A sum of squares for a Heisenberg magnet on a graph of eight sites and eight bonds

Site i has spin sᵢ and spin vector Sᵢ (ħ = 1). Enclose the lowest eigenvalue E₀ of
  H = 3S₁·S₂ + S₂·S₃ + 3S₂·S₄ + S₃·S₅ + 3S₃·S₆ + S₄·S₆ + 3S₄·S₇ + S₆·S₈, with all spins 1/2

Bounds are rounded outwards (lower ones down, upper ones up). Percentages come from the rounded numbers as printed.

The aim is to write the energy as a constant plus squares A†A, whose means cannot be negative. Write [i j] for 4Sᵢ·Sⱼ. For spins ½, [i j]² = 3 − 2[i j] and [i j][j k] + [j k][i j] = 2[i k]. H is unchanged by the site permutation (1 7)(2 4)(3 6)(5 8). Average the ground state over the group that this generates, and write ≃ between operators that then have equal means. Let K = 4H ≃ 6[1 2] + 2[2 3] + 3[2 4] + 2[3 5] + 3[3 6], and take
  A₁ = 12 + 2[2 4] + [4 6] + 4[4 7]
    A₁² = 207 + 40[2 4] + 22[4 6] + 64[4 7] + 4[2 6] + 16[2 7] + 8[6 7] ≃ 207 + 40[2 4] + 22[2 3] + 64[1 2] + 4[2 6] + 16[1 4] + 8[1 3]
  A₂ = 10 + 2[3 5] + 3[3 6]
    A₂² = 139 + 32[3 5] + 42[3 6] + 12[5 6] ≃ 139 + 32[3 5] + 42[3 6] + 12[3 8]
  A₃ = 6 + 2[1 2] + [1 3] − 2[1 4]
    A₃² = 63 + 16[1 2] + 10[1 3] − 32[1 4] + 4[2 3] − 8[2 4] − 4[3 4] ≃ 63 + 16[1 2] + 10[1 3] − 32[1 4] + 4[2 3] − 8[2 4] − 4[2 6]
Let W = 4A₁² + 3A₂² + 2A₃², and compare it with the energy term by term:
operator | coefficient in W | in 48K
[1 2] | 4·64 + 2·16 = 288 | 288
[2 3] | 4·22 + 2·4 = 96 | 96
[2 4] | 4·40 + 2·(−8) = 144 | 144
[3 5] | 3·32 = 96 | 96
[3 6] | 3·42 = 126 | 144
[2 6] | 4·4 + 2·(−4) = 8 | 0
[1 4] | 4·16 + 2·(−32) = 0 | 0
[1 3] | 4·8 + 2·10 = 52 | 0
[3 8] | 3·12 = 36 | 0
1 | 4·207 + 3·139 + 2·63 = 1371 | 0
So 48K ≃ W − 1371 + 18[3 6] − 8[2 6] − 52[1 3] − 36[3 8]. As ⟨W⟩ ≥ 0 and each bracket is −3 or 1, 4E₀ ≥ (−1371 − 54 − 8 − 52 − 36)/48 = −507/16 = −31.6875.

For an upper bound, take a + 2b − c, where a = (1,2)(3,5)(4,7)(6,8), b = (1,2)(3,6)(4,7)(5,8), c = (1,7)(2,4)(3,6)(5,8) are products of singlets (↑↓ − ↓↑)/√2. Between two of them, Sᵢ·Sⱼ is −3/4 or 3/4 times the overlap if their bonds link i to j in an odd or even number of steps, and otherwise 0. So
  ⟨a|H|a⟩ = (3/4)(−3 − 1 − 3 − 1) = −6
  ⟨a|b⟩ = 1/2, ⟨a|H|b⟩ = (3/8)(−3 − 1 − 3 − 3 − 1) = −33/8
  ⟨a|c⟩ = −1/4, ⟨a|H|c⟩ = (−3/16)(−3 − 3 − 1 − 3 − 3 − 1) = 21/8
  ⟨b|H|b⟩ = (3/4)(−3 − 3 − 3) = −27/4
  ⟨b|c⟩ = −1/2, ⟨b|H|c⟩ = (−3/8)(−3 − 3 − 3 − 3) = 9/2
  ⟨c|H|c⟩ = (3/4)(−3 − 3) = −9/2
and ⟨H⟩ = [−6 + 4·(−33/8) − 2·(21/8) + 4·(−27/4) − 4·(9/2) − 9/2]/[1 + 4·(1/2) − 2·(−1/4) + 4 − 4·(−1/2) + 1] = −103/14 ≤ −7.3571.

Hence −7.9219 ≤ E₀ ≤ −7.3571, a gap of 7.7% of the trial energy's depth below the spectrum's mean (at 0). Numerically (uncertified) E₀ ≈ −7.5139, so the lower bound has 72% of the slack.